A spin-7 Bose gas with collision energies 1, 8, 0, 9, 2, 0, 8, 7: bounds for all particle numbers

N bosons of spin f = 7 share one spatial mode, so each has 15 states. With n_F the number of pairs of total spin F = 0, 2, 4, 6, 8, 10, 12, 14,
H = n₀ + 8 n₂ + 9 n₆ + 2 n₈ + 8 n₁₂ + 7 n₁₄.
Bound the ground-state energy E_N for every N, and the energy per pair e = lim 2E_N/N².

Bounds are rounded outwards (lower ones down, upper ones up), and the certificate's constant and x_F terms down. Gaps and percentages come from the printed numbers, and pair fractions are rounded to sum to 1.

The energy per pair is linear in the fractions x_F of pairs with each F, and any condensate bounds it from above. In one Zeeman state the x_F are squared Clebsch–Gordan coefficients, and the energies are about 7 for |7⟩, 7.481 for |6⟩, 4.841 for |5⟩, 4.580 for |4⟩, 5.880 for |3⟩, 4.717 for |2⟩, 5.418 for |1⟩ and 5.064 for |0⟩. The lowest has x = (0, 0, 0, 0, 825/3059, 396/2185, 286/1449, 364/1035). Among all superpositions of two Zeeman states, the following have the two lowest interior minima. The state √p |5⟩ + √(1 − p) |−5⟩ has at most 4.8408 p² + 4.8408 (1 − p)² + 2.5521 p(1 − p), which is at most 3.059 at p = 1/2. The state √p |6⟩ + √(1 − p) |−4⟩ has at most (202/27) p² + 4.5803 (1 − p)² + 3.0630 p(1 − p), which is at most 3.548 at p = 0.339. Varying all 15 amplitudes gives e ≤ 2.942, with x ≈ (0.067, 0.001, 0.115, 0.005, 0.150, 0.323, 0.149, 0.190).

For k = 1, …, 14, the rank-k multipole's square, N + 2 Σ R_k(F) n_F with the 6j symbol R_k(F) = 15{7 7 F; 7 7 k}, isn't negative. So G_k = Σ R_k(F) x_F ≥ −1/(N − 1), which tends to 0. Minimizing over the x_F under such conditions bounds e from below. Start from e ≥ 0 at x₄ = 1, and each time impose the violated one that gains most. Only the closest runners-up are named, and bounds come from the unrounded minima.
1. G₆ = (369512 x₀ + 29051 x₂ − 159158 x₄ + 70665 x₆ + 62700 x₈ − 123101 x₁₀ + 147862 x₁₂ + 20449 x₁₄)/369512 is −0.431 there. Imposing G₆ ≥ 0 gives e ≥ 0.249, at x₀ ≈ 0.250 and x₁₀ ≈ 0.750. In its place, G₁ (which was −0.82) would give 0.140, G₃ (which was −0.14) would give no gain and G₄ (which was −0.20) would give no gain.
2. G₁ = (−56 x₀ − 53 x₂ − 46 x₄ − 35 x₆ − 20 x₈ − x₁₀ + 22 x₁₂ + 49 x₁₄)/56 is −0.263 there. Imposing G₁ ≥ 0 gives e ≥ 1.747, at x₀ ≈ 0.185, x₁₀ ≈ 0.592 and x₁₄ ≈ 0.223. In its place, G₃ (which was −0.25) would give 0.750, G₁₁ (which was −0.17) would give 0.646 and G₇ (which was −0.39) would give 0.633.
3. G₁₃ ≈ −x₀ − 0.0956 x₂ + 0.4796 x₄ + 0.2767 x₆ + 0.0569 x₈ + 0.0045 x₁₀ + 0.0001 x₁₂ + 4×10⁻⁷ x₁₄ is −0.182 there. Imposing G₁₃ ≥ 0 gives e ≥ 2.369, at x₀ ≈ 0.026, x₈ ≈ 0.430, x₁₀ ≈ 0.332 and x₁₄ ≈ 0.212. In its place, G₅ (which was −0.12) would give 2.356.
4. G₅ ≈ −x₀ − 0.2982 x₂ + 0.404 x₄ + 0.1767 x₆ − 0.3576 x₈ + 0.0529 x₁₀ + 0.2112 x₁₂ + 0.1291 x₁₄ is −0.135 there. Imposing G₅ ≥ 0 gives e ≥ 2.683, at x₀ ≈ 0.020, x₄ ≈ 0.014, x₈ ≈ 0.198, x₁₀ ≈ 0.484 and x₁₂ ≈ 0.284. In its place, G₂ (which was −0.14) would give 2.549.
5. G₂ = (12376 x₀ + 10423 x₂ + 6286 x₄ + 973 x₆ − 3932 x₈ − 6269 x₁₀ − 3302 x₁₂ + 8281 x₁₄)/12376 is −0.36 there. Imposing G₂ ≥ 0 gives e ≥ 2.858, at x₀ ≈ 0.067, x₄ ≈ 0.118, x₈ ≈ 0.150, x₁₀ ≈ 0.330, x₁₂ ≈ 0.145 and x₁₄ ≈ 0.190. In its place, G₃ (which was −0.067) would give 2.828.
All 14 now hold. As Σ x_F = 1,
x₀ + 8 x₂ + 9 x₆ + 2 x₈ + 8 x₁₂ + 7 x₁₄ ≥ 2.8572 + 8.206 G₆ + 3.379 G₁ + 4.046 G₁₃ + 3.127 G₅ + 0.4888 G₂ + 8.6033 x₂ + 4.9747 x₆,
so for every N, 2.8572 N(N − 1) − 19.2468 N ≤ 2E_N ≤ 2.942 N(N − 1). This certificate is rounded. The unrounded one, which isn't printed, proves the stronger 2.858.

Unrounded, the best condensate has, for k ≤ 8, G₁ ≈ 0, G₂ ≈ 0.0016, G₃ ≈ 0, G₄ ≈ 0.19, G₅ ≈ 0, G₆ ≈ 0.0062, G₇ ≈ 0, G₈ ≈ 0.13. With its energy rounded up to 2.942, the excess of 0.0848 over 2.8572 comes from the certificate's terms (multiplier times value in the unrounded state), led by 8.206·0.00619 for G₆ (60%), 4.9747·0.00537 for x₆ (32%) and 8.6033·0.000549 for x₂ (6%). The other 2% is rounding and smaller terms.

Any q of the bosons have at least the q-particle ground energy, so that energy per pair also bounds e. It can be taken for the plain H, or after subtracting the best multiples of the G_k.
q | levels | e ≥, plain | e ≥, with G_k | gap | time
2 | 8 | 0.000 | 2.858 | 4.2% | 2 ms
3 | 32 | 0.981 | 2.858 | 4.2% | 0.2 s
4 | 126 | 1.115 | 2.858 | 4.2% | 0.6 s
Gaps are shares of 119/24 − 2.942, the gain over the mean pair energy. So 2.858 ≤ e ≤ 2.942, with the lower bound from the unrounded certificate. With the energy capped at that upper bound, the linear program proves that the optimal condensate has 0.057 ≤ x₀ and a spin per boson, √(56 G₁), of at most 1.18.

At finite N, the bounds on E_N are:
N | ≥ (same certificate) | ≥ (linear program at this N) | ≤ (diagonalization) | ≤ (condensate)
4 | −21.4 | 0.0 | 6.7 | 17.7
5 | −19.6 | 0.7 | 17.4 | 29.5
6 | −14.9 | 4.0 | 26.5 | 44.2
8 | 3.0 | 25.5 | 58.2 | 82.4